Choosing operators to bound an observable: 10 electrons in 7 orbitals of the nitronium ion with its O1–N–O3 angle at 180°

The nitronium ion (NO₂⁺, SMILES O=[N+]=O, with its heavy atoms numbered from the left), with its O1–N–O3 angle set to 180°. It lies along y. Bond lengths in Å: O1–N, N–O3 1.09. We keep 10 electrons in 7 localized RHF/cc-pVDZ orbitals, and freeze the other 12. Filled in the mean field: 1 = sp(O1), 2 = πz(O1–N), 3 = πz(N–O3), 4 = πx(O1–N), 5 = πx(N–O3). Empty: 6 = πx*(O1–N–O3), 7 = πz*(O1–N–O3).

Let a_p and b_p remove an up and a down electron from orbital p, and E_pq = a_p†a_q + b_p†b_q. Then H = Σ h_pq E_pq + ½ Σ (pq|rs) (E_pq E_rs − δ_qr E_ps) is defined by these rounded integrals, with h_pq = h_qp and (pq|rs) = (qp|rs) = (rs|pq). Any others are set to zero. That can drop small repulsion integrals. With that and the rounding, this H is only a model of the active space. Energies are in millihartree.
h11 = −5723, h22 = −5513, h33 = −4797, h44 = −5513, h55 = −4797, h66 = −4815, h77 = −4815, h23 = −121, h27 = −228, h37 = 263, h45 = −121, h46 = −228, h56 = 263
(11|11) = 906, (11|22) = 654, (11|33) = 256, (11|44) = 654, (11|55) = 256, (11|66) = 452, (11|77) = 452, (22|22) = 678, (22|33) = 342, (22|44) = 621, (22|55) = 333, (22|66) = 493, (22|77) = 525, (33|33) = 678, (33|44) = 333, (33|55) = 621, (33|66) = 493, (33|77) = 525, (44|44) = 678, (44|55) = 342, (44|66) = 525, (44|77) = 493, (55|55) = 678, (55|66) = 525, (55|77) = 493, (66|66) = 581, (66|77) = 540, (77|77) = 581
(12|12) = 82, (13|13) = 4, (14|14) = 82, (15|15) = 4, (16|16) = 44, (17|17) = 44, (23|23) = 25, (24|24) = 28, (25|25) = 3, (26|26) = 13, (27|27) = 141, (34|34) = 3, (35|35) = 28, (36|36) = 13, (37|37) = 141, (45|45) = 25, (46|46) = 141, (47|47) = 13, (56|56) = 141, (57|57) = 13, (67|67) = 21
(11|23) = −32, (11|27) = 191, (11|37) = −90, (11|45) = −32, (11|46) = 191, (11|56) = −90, (22|23) = 3, (22|27) = 101, (22|37) = −107, (22|45) = 4, (22|46) = 85, (22|56) = −96, (33|23) = 3, (33|27) = −107, (33|37) = 101, (33|45) = 4, (33|46) = −96, (33|56) = 85, (44|23) = 4, (44|27) = 85, (44|37) = −96, (44|45) = 3, (44|46) = 101, (44|56) = −107, (55|23) = 4, (55|27) = −96, (55|37) = 85, (55|45) = 3, (55|46) = −107, (55|56) = 101, (66|23) = 24, (66|27) = −38, (66|37) = −38, (66|45) = 28, (66|46) = −46, (66|56) = −46, (77|23) = 28, (77|27) = −46, (77|37) = −46, (77|45) = 24, (77|46) = −38, (77|56) = −38
(12|13) = −16, (12|17) = 58, (13|17) = −12, (14|15) = −16, (14|16) = 58, (15|16) = −12, (23|27) = −41, (23|37) = −41, (23|45) = 20, (23|46) = −33, (23|56) = −33, (24|26) = 8, (24|35) = 5, (24|36) = −6, (24|47) = 8, (24|57) = −6, (24|67) = 16, (25|26) = −4, (25|34) = 3, (25|36) = −4, (25|47) = −4, (25|57) = −4, (25|67) = 2, (26|34) = −4, (26|35) = −6, (26|36) = 2, (26|47) = 13, (26|57) = 2, (26|67) = −4, (27|37) = −5, (27|45) = −33, (27|46) = 115, (27|56) = −9, (34|36) = −4, (34|47) = −4, (34|57) = −4, (34|67) = 2, (35|36) = 8, (35|47) = −6, (35|57) = 8, (35|67) = 16, (36|47) = 2, (36|57) = 13, (36|67) = −4, (37|45) = −33, (37|46) = −9, (37|56) = 115, (45|46) = −41, (45|56) = −41, (46|56) = −5, (47|57) = 2, (47|67) = −4, (57|67) = −4

E₀ is the lowest energy of this finite-basis H for 10 electrons with total spin 0. ⟨H⟩ is linear in the moments γ_pq = ⟨E_pq⟩ and Γ(pq|rs) = ⟨E_pq E_rs⟩ − δ_qr γ_ps, the spin-free one- and two-electron reduced density matrices (RDMs). As H is real, we can take the state to be real, with γ_pq = γ_qp and Γ(pq|rs) = Γ(rs|pq) = Γ(qp|sr). Minimizing ⟨H⟩ over all values of the moments that meet a chosen set of necessary conditions is a semidefinite program, and gives a lower bound (the variational 2-RDM method, or bootstrap).

Our operators are the excitations E_pq, the triplet excitations M_pq = √6 b_p†a_q, the singlet pairs S_pq = b_q a_p + b_p a_q, the triplet pairs T_pq = √6 a_q a_p, the hole pairs S† and T†, and c_p = √2 a_p and c†. The square roots only clear fractions. Averaging a state over all directions of its spin leaves γ and Γ unchanged, so we always do so, for trial states too. Then γ and Γ determine the averages of our operators' products. Normal ordering gives
⟨E_pq†E_rs⟩ = δ_pr γ_qs + Γ(qp|rs)
⟨M_pq†M_rs⟩ = 3δ_pr γ_qs − Γ(qp|rs) − 2Γ(qs|rp)
⟨S_pq†S_rs⟩ = Γ(pr|qs) + Γ(ps|qr)
For holes, add 2δ_pq w_rs + 2δ_rs w_pq − δ_ps w_rq − δ_rq w_ps to each Γ(pq|rs), where w = δ − γ.

The N-representability conditions that we impose are:
- Sum rules, two for the number of electrons and one for the total spin: Σ γ_pp = 10, Σ_r Γ(pq|rr) = 9γ_pq and Σ_r Γ(pr|rq) = −3γ_pq.
- Box bounds: 0 ≤ γ_pp ≤ 2, 0 ≤ Γ(pp|qq) ≤ 4, and any other γ is within ±1 and Γ within ±2.
- ⟨A†A⟩ ≥ 0 for each single operator A above.
- The square O†O has ⟨O†O⟩ ≥ 0 for every real combination O of the operators in a chosen basis, so that their moment matrix ⟨A†B⟩ is positive semidefinite. It has a block for each type of operator, and the constant 1 counts as type E. Complete blocks give the P (S, T), Q (S†, T†) and G (E, M) conditions.

This H is small enough to diagonalize, so we do that first. To make a trial state, we take the main kets of the exact lowest state, and optimize and round their amplitudes. This trial state, which we don't normalize, gives an upper bound. In its kets, pq creates the singlet pair a_p†b_q† + a_q†b_p†, and pp creates a_p†b_p†.
ψ = 200|11 22 33 44 55⟩ − 20|11 22 33 44 66⟩ − 20|11 22 33 55 66⟩ − 20|11 33 44 55 77⟩ − 19|11 22 44 55 77⟩ − 13|11 22 37 44 56⟩ − 13|11 27 33 46 55⟩ − 5|11 22 33 44 56⟩ − 5|11 22 37 44 66⟩ − 5|11 22 44 56 77⟩ − 5|11 27 33 44 55⟩ − 5|11 27 33 55 66⟩ − 5|11 33 46 55 77⟩ − 4|11 22 33 45 66⟩ − 4|11 22 33 46 55⟩ + 4|11 22 37 46 55⟩ + 4|11 27 33 44 56⟩ + 3|11 22 46 55 77⟩ − 3|11 23 44 55 77⟩ + 3|11 24 33 55 67⟩ + 3|11 27 33 44 66⟩ + 3|11 33 44 56 77⟩ − 3|22 33 44 55 66⟩ − 3|22 33 44 55 77⟩ + 2|11 22 35 44 67⟩ − 2|11 22 37 45 66⟩ + 2|11 22 37 55 66⟩ − 2|11 23 44 56 77⟩ − 2|11 23 46 55 77⟩ − 2|11 27 33 45 66⟩
Its energy is U ≈ −32109.608, and its correlation energy, counted from its first ket, is 122. The orbitals hold 2.00, 1.95, 1.96, 1.95, 1.95, 0.09 and 0.09 electrons, each rounded separately. By the gap we mean U minus the lower bound, and by a gain or loss a rise or fall of the lower bound. We also solve with complete blocks beforehand, and use that bound and E₀ to judge our progress and decide when to stop.

We want to bound X = γ66 − Γ(66|66) in the lowest state with this number and spin. It is the probability that orbital 6 holds exactly one electron, and is 0.047 in ψ. That lowest state has ⟨H⟩ ≤ U, so we add that to the conditions, and find the least and the greatest X that they allow. We start from 119 operators, add 29 by a greedy search for the energy's bound, and drop 59 that add little to it. That gives this basis:
Complete blocks: T†
Block E: E11, E27, E33, E37, E44, E46, E56, E64, E65, E72, E73
Block M: all but M11, M21, M31, M34, M41, M51, M61, M63, M71 and M75
Block S†: all but S12†, S13†, S14†, S15†, S16†, S17†, S25†, S26†, S34† and S47†

We first find the interval that complete blocks allow, so that we can stop if ours gets nearly as narrow. At each step we look for single operators or groups of up to three that would rule out the solution at either end, and shortlist them by cheap estimates that use ψ. We try each candidate by solving for both ends again, and keep the one that narrows the interval most per operator. Those that we show or work through are picked afterwards: the winner, the best for each end and for the energy, and a sample that favours the better ones. We give each with the lowest eigenvalue that its block would have at each end's solution, and with what it would gain for the energy's own lower bound. The ends are rounded outwards, and their rises and falls follow from the rounded ends. Choices are made before rounding, and ties or very near ties are broken arbitrarily. Gains, losses and computed bounds follow from the rounded gaps, so a very small gain or loss shows as zero. Moments, matrix entries, weights and other diagnostics are each rounded from unrounded values, so they can disagree in the last digits, or show as zero when small. Numbers are computed in floating point unless they are called proved. Proved bounds are also rounded outwards, and the proof rounds U up. By the minimizer we mean the optimal moments, taken near their analytic centre if they aren't unique.

Step 1. Now 0.000 ≤ X ≤ 0.709, and the gap is 55.7. We try 23 candidates, and show 6.
The solution with the greatest X has Γ(55|55) = 1.25 (1.93 in ψ), Γ(27|55) = 0.28 (−0.05 in ψ; coefficient −192 in ⟨H⟩, counting every term with this moment), γ55 = 1.58 (1.95 in ψ), γ11 = 1.87, γ77 = 0.67, Γ(11|11) = 1.74, Γ(11|27) = −0.21, Γ(11|55) = 3.06 and Γ(27|72) = −0.29. For O = E55 − 0.9 E11 − 0.9 E27,
⟨O†O⟩ = [γ55 + Γ(55|55)] + 0.81[γ11 + Γ(11|11)] + 0.81[γ77 + Γ(27|72)] − 1.8Γ(11|55) − 1.8Γ(27|55) + 1.62Γ(11|27) = 2.83 + 2.92 + 0.31 − 5.51 − 0.50 − 0.34 = −0.29, against 0.14 in ψ.
add | eigenvalue at the least X | at the greatest | rise of the least X | fall of the greatest | gain for the energy
E24, E67, E76 | −0.036 | 0 | 0.000 | 0.000 | 0.0
E55 | −0.35 | −0.55 | 0.000 | 0.287 | 16.1
E66 | −0.019 | −0.16 | 0.000 | 0.050 | 2.8
E77 | −0.084 | −0.082 | 0.000 | 0.050 | 8.2
S44, S46, S66 | 0.31 | −0.15 | 0.000 | 0.027 | 0.0
S26†, S47† | −0.32 | −0.35 | 0.000 | 0.154 | 10.0
We keep E55, which counts the electrons in πx(N–O3).

Step 2. Now 0.000 ≤ X ≤ 0.422, and the gap is 39.6. We try 23 candidates, and show 8.
The solution with the greatest X has Γ(22|44) = 3.18 (3.84 in ψ) and Γ(33|55) = 3.40 (3.85 in ψ). For A = S24†, B = S26† and C = S35†,
⟨A†A⟩ = 2 − γ22 − γ44 + Γ(22|44) + Γ(24|42) = 0.06
⟨A†B⟩ = −γ46 + Γ(22|46) + Γ(24|62) = −0.16, ⟨B†B⟩ = 2 − γ22 − γ66 + Γ(22|66) + Γ(26|62) = 0.18
⟨A†C⟩ = Γ(23|45) + Γ(25|43) = 0.03, ⟨B†C⟩ = Γ(23|65) + Γ(25|63) = 0.15, ⟨C†C⟩ = 2 − γ33 − γ55 + Γ(33|55) + Γ(35|53) = 0.06
So O = A + B − 0.9C has ⟨O†O⟩ = −0.36, against 0.011 in ψ.
add | at the least | at the greatest | rise | fall | energy
E32 | −0.039 | −0.034 | 0.000 | 0.015 | 3.1
E42, E67, E76 | −0.0090 | 0 | 0.000 | 0.000 | 0.0
E54 | −0.035 | −0.068 | 0.000 | 0.046 | 4.4
E66, E77 | −0.12 | −0.22 | 0.000 | 0.162 | 14.1
E77 | −0.12 | −0.14 | 0.000 | 0.098 | 11.0
S25† | −0.019 | −0.045 | 0.000 | 0.004 | 0.8
S26† | −0.13 | −0.13 | 0.000 | 0.035 | 4.4
S47† | −0.12 | −0.14 | 0.000 | 0.020 | 2.5
We keep E77, which counts the electrons in πz*(O1–N–O3).

Step 3. Now 0.000 ≤ X ≤ 0.324, and the gap is 28.62. We try 23 candidates, and show 7.
The solution with the greatest X has Γ(22|55) = 3.45 (3.82 in ψ) and γ77 = 0.29 (0.09 in ψ). For A = S25†, B = S47† and C = S26†,
⟨A†A⟩ = 2 − γ22 − γ55 + Γ(22|55) + Γ(25|52) = 0.031
⟨A†B⟩ = Γ(24|57) + Γ(27|54) = 0.043, ⟨B†B⟩ = 2 − γ44 − γ77 + Γ(44|77) + Γ(47|74) = 0.02
⟨A†C⟩ = −γ56 + Γ(22|56) + Γ(25|62) = 0.059, ⟨B†C⟩ = Γ(24|67) + Γ(27|64) = 0.00, ⟨C†C⟩ = 2 − γ22 − γ66 + Γ(22|66) + Γ(26|62) = 0.08
So O = A − 0.9B − 0.5C has ⟨O†O⟩ = −0.069, against 0.041 in ψ.
add | at the least | at the greatest | rise | fall | energy
E22 | −0.059 | −0.067 | 0.000 | 0.039 | 4.47
E32 | −0.020 | −0.031 | 0.000 | 0.015 | 1.77
E45 | −0.050 | −0.079 | 0.000 | 0.049 | 5.81
E66 | −0.028 | −0.15 | 0.000 | 0.064 | 3.12
M34, M75 | −0.021 | −0.094 | 0.000 | 0.011 | 0.80
M61 | −0.0039 | −0.0071 | 0.000 | 0.002 | 0.25
S25†, S26†, S47† | −0.11 | −0.16 | 0.000 | 0.056 | 5.31
We keep E66, which counts the electrons in πx*(O1–N–O3).

Step 4. Now 0.000 ≤ X ≤ 0.260, and the gap is 25.50. We try 22 candidates, and show 6.
The solution with the greatest X has Γ(33|55) = 3.60 (3.85 in ψ) and γ66 = 0.27 (0.09 in ψ). For A = S26†, B = S35† and C = S24†,
⟨A†A⟩ = 2 − γ22 − γ66 + Γ(22|66) + Γ(26|62) = 0.08
⟨A†B⟩ = Γ(23|65) + Γ(25|63) = 0.08, ⟨B†B⟩ = 2 − γ33 − γ55 + Γ(33|55) + Γ(35|53) = 0.04
⟨A†C⟩ = −γ46 + Γ(22|46) + Γ(24|62) = −0.06, ⟨B†C⟩ = Γ(23|45) + Γ(25|43) = 0.02, ⟨C†C⟩ = 2 − γ22 − γ44 + Γ(22|44) + Γ(24|42) = 0.04
So O = A − B + 0.8C has ⟨O†O⟩ = −0.14, against 0.015 in ψ.
add | at the least | at the greatest | rise | fall | energy
1 | −0.0088 | −0.0084 | 0.000 | 0.038 | 3.50
E45 | −0.044 | −0.059 | 0.000 | 0.044 | 5.39
E54 | −0.023 | −0.042 | 0.000 | 0.033 | 3.94
M34 | −0.012 | −0.042 | 0.000 | 0.003 | 0.18
S25† | −0.019 | −0.029 | 0.000 | 0.003 | 0.50
S26† | −0.062 | −0.067 | 0.000 | 0.013 | 1.71
We keep E45, which moves an electron from πx(N–O3) to πx(O1–N).

Step 5. Now 0.000 ≤ X ≤ 0.216, and the gap is 20.11. We try 22 candidates, and show 10.
The solution with the greatest X has Γ(66|66) = 0.008 (0.05 in ψ), Γ(55|55) = 1.86 and Γ(56|56) = −0.199. For O = S66 + 0.1 S55,
⟨O†O⟩ = 2Γ(66|66) + 0.02Γ(55|55) + 0.4Γ(56|56) = 0.016 + 0.037 − 0.080 = −0.027, against 0.056 in ψ.
add | at the least | at the greatest | rise | fall | energy
1 | −0.0070 | −0.0070 | 0.000 | 0.031 | 2.84
E23 | −0.036 | −0.031 | 0.000 | 0.022 | 3.64
E42, E53, E67 | −0.0092 | −0.0094 | 0.000 | 0.001 | 0.34
E54 | −0.013 | −0.020 | 0.000 | 0.014 | 1.45
M21 | −0.0024 | −0.0038 | 0.000 | 0.000 | 0.03
S44, S55, S66 | 0.23 | −0.071 | 0.000 | 0.009 | 0.00
S55, S66 | 0.30 | −0.026 | 0.000 | 0.001 | 0.00
S25† | −0.0070 | −0.035 | 0.000 | 0.003 | 0.07
S25†, S34† | −0.028 | −0.073 | 0.000 | 0.015 | 0.72
S34† | −0.017 | −0.042 | 0.000 | 0.004 | 0.26
We keep the constant.

Step 6. Now 0.000 ≤ X ≤ 0.185, and the gap is 17.27. We try 21 candidates, and show 8.
The solution with the least X has Γ(22|56) = 0.01 (−0.06 in ψ; coefficient −192 in ⟨H⟩) and Γ(33|44) = 3.74 (3.83 in ψ). For A = S34†, B = S25† and C = S26†,
⟨A†A⟩ = 2 − γ33 − γ44 + Γ(33|44) + Γ(34|43) = 0.020
⟨A†B⟩ = Γ(23|54) + Γ(24|53) = −0.021, ⟨B†B⟩ = 2 − γ22 − γ55 + Γ(22|55) + Γ(25|52) = 0.012
⟨A†C⟩ = Γ(23|64) + Γ(24|63) = 0.039, ⟨B†C⟩ = −γ56 + Γ(22|56) + Γ(25|62) = 0.017, ⟨C†C⟩ = 2 − γ22 − γ66 + Γ(22|66) + Γ(26|62) = 0.05
So O = A + 0.9B − 0.7C has ⟨O†O⟩ = −0.060, against 0.011 in ψ.
add | at the least | at the greatest | rise | fall | energy
E23 | −0.035 | −0.026 | 0.000 | 0.023 | 3.49
E54 | −0.013 | −0.015 | 0.000 | 0.010 | 1.08
M61 | −0.0026 | −0.0021 | 0.000 | 0.000 | 0.00
M75 | −0.024 | −0.042 | 0.000 | 0.006 | 0.41
S44, S66 | 0.25 | −0.024 | 0.000 | 0.001 | 0.00
S25†, S26†, S34† | −0.059 | −0.077 | 0.000 | 0.026 | 3.05
S25†, S34† | −0.026 | −0.068 | 0.000 | 0.015 | 0.81
S26† | −0.036 | −0.024 | 0.000 | 0.003 | 0.57
We keep E23, which moves an electron from πz(N–O3) to πz(O1–N).

Step 7. Now 0.000 ≤ X ≤ 0.162, and the gap is 13.78. We try 19 candidates, and show 10.
The solution with the greatest X has Γ(33|44) = 3.69 (3.83 in ψ) and Γ(22|55) = 3.69 (3.82 in ψ). For A = S25† and B = S34†,
⟨A†A⟩ = 2 − γ22 − γ55 + Γ(22|55) + Γ(25|52) = 0.000
⟨A†B⟩ = Γ(23|54) + Γ(24|53) = −0.033, ⟨B†B⟩ = 2 − γ33 − γ44 + Γ(33|44) + Γ(34|43) = 0
So O = A + B has ⟨O†O⟩ = −0.066, against 0.0071 in ψ.
add | at the least | at the greatest | rise | fall | energy
E32 | −0.011 | −0.0026 | 0.000 | 0.001 | 0.68
E42, E53, E67 | −0.014 | −0.0035 | 0.000 | 0.000 | 0.19
E54 | −0.0089 | −0.0070 | 0.000 | 0.004 | 0.69
M21 | 0 | −0.00034 | 0.000 | 0.000 | 0.00
M41 | 0 | −0.0014 | 0.000 | 0.000 | 0.00
M75 | −0.0033 | −0.029 | 0.000 | 0.003 | 0.06
S55, S66 | 0.21 | −0.026 | 0.000 | 0.002 | 0.00
S25†, S34† | −0.023 | −0.053 | 0.000 | 0.011 | 0.81
S26† | −0.00029 | −0.0063 | 0.000 | 0.001 | 0.04
S47† | −0.0083 | −0.018 | 0.000 | 0.003 | 0.07
We keep S25† and S34†.

Step 8. Now 0.000 ≤ X ≤ 0.151, and the gap is 12.97. We try 20 candidates, and show 9.
The solution with the greatest X has Γ(33|44) = 3.71 (3.83 in ψ) and Γ(34|47) = 0.02 (−0.02 in ψ; coefficient −8 in ⟨H⟩). For A = S34† and B = S47†,
⟨A†A⟩ = 2 − γ33 − γ44 + Γ(33|44) + Γ(34|43) = 0.006
⟨A†B⟩ = −γ37 + Γ(34|47) + Γ(37|44) = 0.028, ⟨B†B⟩ = 2 − γ44 − γ77 + Γ(44|77) + Γ(47|74) = 0.008
So O = A − B has ⟨O†O⟩ = −0.042, against 0.023 in ψ.
add | at the least | at the greatest | rise | fall | energy
E42, E53, E67 | −0.0093 | 0 | 0.000 | 0.000 | 0.20
E53, E67, E76 | −0.0048 | 0 | 0.000 | 0.000 | 0.00
E54 | −0.0094 | −0.0046 | 0.000 | 0.003 | 0.54
M51 | 0 | −0.00018 | 0.000 | 0.000 | 0.00
S47† | −0.012 | −0.032 | 0.000 | 0.005 | 0.63
M75 | −0.0054 | −0.039 | 0.000 | 0.005 | 0.03
S44, S55, S66 | 0.15 | −0.052 | 0.000 | 0.008 | 0.00
S55, S66 | 0.20 | −0.018 | 0.000 | 0.001 | 0.00
S26† | −0.011 | −0.014 | 0.000 | 0.003 | 0.63
We keep S47†, which puts a singlet pair into πx(O1–N) and πz*(O1–N–O3).

Step 9. Now 0.0000 ≤ X ≤ 0.1452, and the gap is 12.34. We try 18 candidates, and show 8.
The solution with the greatest X has Γ(66|66) = 0.015 (0.046 in ψ), Γ(44|44) = 1.89, Γ(45|45) = 0.02, Γ(46|46) = −0.19, Γ(55|55) = 1.89 and Γ(56|56) = −0.20. For O = S66 + 0.1 S44 + 0.1 S55,
⟨O†O⟩ = 2Γ(66|66) + 0.02Γ(44|44) + 0.02Γ(55|55) + 0.4Γ(46|46) + 0.4Γ(56|56) + 0.04Γ(45|45) = 0.030 + 0.038 + 0.038 − 0.076 − 0.080 + 0.001 = −0.049, against 0.023 in ψ.
add | at the least | at the greatest | rise | fall | energy
E32 | −0.010 | −0.0048 | 0.0000 | 0.0023 | 0.55
E42, E53, E67 | −0.0089 | 0 | 0.0000 | 0.0000 | 0.01
M34 | −0.00086 | −0.00059 | 0.0000 | 0.0001 | 0.01
M41 | 0 | −0.0020 | 0.0000 | 0.0003 | 0.00
M71 | −0.0011 | −0.0020 | 0.0000 | 0.0003 | 0.00
M75 | −0.0050 | −0.035 | 0.0000 | 0.0041 | 0.00
S33, S55, S66 | 0.20 | −0.016 | 0.0000 | 0.0007 | 0.00
S44, S55, S66 | 0.15 | −0.051 | 0.0000 | 0.0073 | 0.00
We keep M75, which moves an electron from πx(N–O3) to πz*(O1–N–O3) and flips its spin.

Step 10. Now 0.0000 ≤ X ≤ 0.1411, and the gap is 12.34. We try 17 candidates, and show 9.
The solution with the greatest X has Γ(11|77) = 0.29 (0.18 in ψ) and γ22 = 1.920 (1.953 in ψ). For A = M17, B = M12 and C = M21,
⟨A†A⟩ = 3γ77 − 2Γ(11|77) − Γ(17|71) = 0.0058
⟨A†B⟩ = 3γ27 − 2Γ(11|27) − Γ(12|71) = 0.00650, ⟨B†B⟩ = 3γ22 − 2Γ(11|22) − Γ(12|21) = 0.0098
⟨A†C⟩ = −3Γ(12|17) = 0.0074, ⟨B†C⟩ = −3Γ(12|12) = −0.0222, ⟨C†C⟩ = 3γ11 − 2Γ(11|22) − Γ(12|21) = 0.24
So O = A − 0.9B − 0.1C has ⟨O†O⟩ = −0.0010, against 0.0027 in ψ.
add | at the least | at the greatest | rise | fall | energy
E32 | −0.010 | −0.0033 | 0.0000 | 0.0016 | 0.57
E47, E52, E57 | 0 | −0.0073 | 0.0000 | 0.0012 | 0.27
E53, E67, E76 | −0.0051 | 0 | 0.0000 | 0.0000 | 0.00
E54 | −0.0090 | −0.0036 | 0.0000 | 0.0026 | 0.45
M21 | −0.00031 | −0.0014 | 0.0000 | 0.0001 | 0.00
M34 | −0.00011 | −0.0047 | 0.0000 | 0.0002 | 0.02
M61 | −0.0024 | −0.0026 | 0.0000 | 0.0005 | 0.00
M71 | −0.0010 | −0.0019 | 0.0000 | 0.0002 | 0.00
S55, S66 | 0.20 | −0.0073 | 0.0000 | 0.0002 | 0.00
We keep E54, which moves an electron from πx(O1–N) to πx(N–O3).

Step 11. Now 0.0000 ≤ X ≤ 0.1385, and the gap is 11.89. We try 16 candidates, and show 6.
The solution with the greatest X has Γ(11|66) = 0.31 (0.18 in ψ) and Γ(11|46) = −0.08 (−0.04 in ψ; coefficient 382 in ⟨H⟩). For A = M16, B = M14 and C = M41,
⟨A†A⟩ = 3γ66 − 2Γ(11|66) − Γ(16|61) = 0.0019
⟨A†B⟩ = 3γ46 − 2Γ(11|46) − Γ(14|61) = 0.0034, ⟨B†B⟩ = 3γ44 − 2Γ(11|44) − Γ(14|41) = 0.0098
⟨A†C⟩ = −3Γ(14|16) = 0.013, ⟨B†C⟩ = −3Γ(14|14) = −0.023, ⟨C†C⟩ = 3γ11 − 2Γ(11|44) − Γ(14|41) = 0.21
So O = A − 0.5B − 0.1C has ⟨O†O⟩ = −0.0019, against 0.0021 in ψ.
add | at the least | at the greatest | rise | fall | energy
E32 | −0.0092 | −0.0039 | 0.0000 | 0.0023 | 0.72
M21 | −0.00042 | −0.0014 | 0.0000 | 0.0002 | 0.00
M41 | −0.00035 | −0.0023 | 0.0000 | 0.0005 | 0.00
M61 | −0.0023 | −0.0028 | 0.0000 | 0.0006 | 0.00
M63 | −0.019 | −0.0026 | 0.0000 | 0.0002 | 0.04
S26† | −0.0091 | −0.010 | 0.0000 | 0.0021 | 0.34
We keep E32, which moves an electron from πz(O1–N) to πz(N–O3).

Step 12. Now 0.0000 ≤ X ≤ 0.1362, and the gap is 11.17. We try 17 candidates, and show 7.
The solution with the greatest X has Γ(22|44) = 3.74 (3.84 in ψ) and Γ(33|55) = 3.74 (3.85 in ψ). For A = S24†, B = S35† and C = S26†,
⟨A†A⟩ = 2 − γ22 − γ44 + Γ(22|44) + Γ(24|42) = 0.031
⟨A†B⟩ = Γ(23|45) + Γ(25|43) = 0.0251, ⟨B†B⟩ = 2 − γ33 − γ55 + Γ(33|55) + Γ(35|53) = 0.031
⟨A†C⟩ = −γ46 + Γ(22|46) + Γ(24|62) = −0.024, ⟨B†C⟩ = Γ(23|65) + Γ(25|63) = 0.015, ⟨C†C⟩ = 2 − γ22 − γ66 + Γ(22|66) + Γ(26|62) = 0.057
So O = A − 0.9B + 0.6C has ⟨O†O⟩ = −0.014, against 0.0037 in ψ.
add | at the least | at the greatest | rise | fall | energy
E14, E15, E16 | −0.0015 | 0 | 0.0000 | 0.0000 | 0.00
E47, E52, E57 | 0 | −0.0068 | 0.0000 | 0.0010 | 0.32
M21 | −0.000001 | −0.0016 | 0.0000 | 0.0001 | 0.00
M31 | 0 | −0.00021 | 0.0000 | 0.0000 | 0.00
M41 | −0.00044 | −0.0020 | 0.0000 | 0.0004 | 0.00
M63 | −0.023 | −0.0027 | 0.0000 | 0.0000 | 0.01
S26† | −0.0069 | −0.010 | 0.0000 | 0.0022 | 0.25
We keep S26†, which puts a singlet pair into πz(O1–N) and πx*(O1–N–O3).

Step 13. Now 0.0000 ≤ X ≤ 0.1340, and the gap is 10.92. We try 16 candidates, and show 6.
The solution with the greatest X has Γ(66|66) = 0.020 (0.046 in ψ), Γ(44|44) = 1.89, Γ(45|45) = 0.02, Γ(46|46) = −0.20, Γ(55|55) = 1.90 and Γ(56|56) = −0.20. For O = S66 + 0.1 S44 + 0.1 S55,
⟨O†O⟩ = 2Γ(66|66) + 0.02Γ(44|44) + 0.02Γ(55|55) + 0.4Γ(46|46) + 0.4Γ(56|56) + 0.04Γ(45|45) = 0.040 + 0.038 + 0.038 − 0.080 − 0.080 + 0.001 = −0.043, against 0.023 in ψ.
add | at the least | at the greatest | rise | fall | energy
E42, E47, E57 | 0 | −0.0069 | 0.0000 | 0.0010 | 0.36
M41 | −0.00050 | −0.0021 | 0.0000 | 0.0005 | 0.00
M61 | −0.0019 | −0.0030 | 0.0000 | 0.0007 | 0.00
M63 | −0.025 | −0.0037 | 0.0000 | 0.0001 | 0.02
M71 | −0.00029 | −0.0019 | 0.0000 | 0.0002 | 0.00
S44, S55, S66 | 0.13 | −0.043 | 0.0000 | 0.0055 | 0.00
We keep S44, S55 and S66.

We have added 16 operators. We stop here to keep the program small. A greedy search for the energy's bound, in which we allow larger groups, would have added the constant, E22, E23, E26, E32, E36, E45, E47, E54, E55, E57, E77, S25†, S26†, S34† and S47† instead.
basis | least X | greatest X | energy's gap
chosen for X | 0.000 | 0.129 | 10.92
chosen for the energy | 0.000 | 0.137 | 10.20
complete | 0.000 | 0.113 | 8.76

For a proof, we bound H + fX from below with our basis, where 1/|f| is about the multiplier of the energy condition at each end. The certificates, rounded to rational numbers and verified in exact arithmetic, prove that in every state with this number and spin:
⟨H⟩ + 13000X ≥ −32109.44, so ⟨H⟩ ≤ −32109.60 gives X ≥ 0.000.
⟨H⟩ − 220X ≥ −32137.88, so ⟨H⟩ ≤ −32109.60 gives X ≤ 0.129.
So we have proved 0.000 ≤ X ≤ 0.129 in the lowest state of this H with this number and spin. The exact state from our earlier diagonalization has X ≈ 0.047.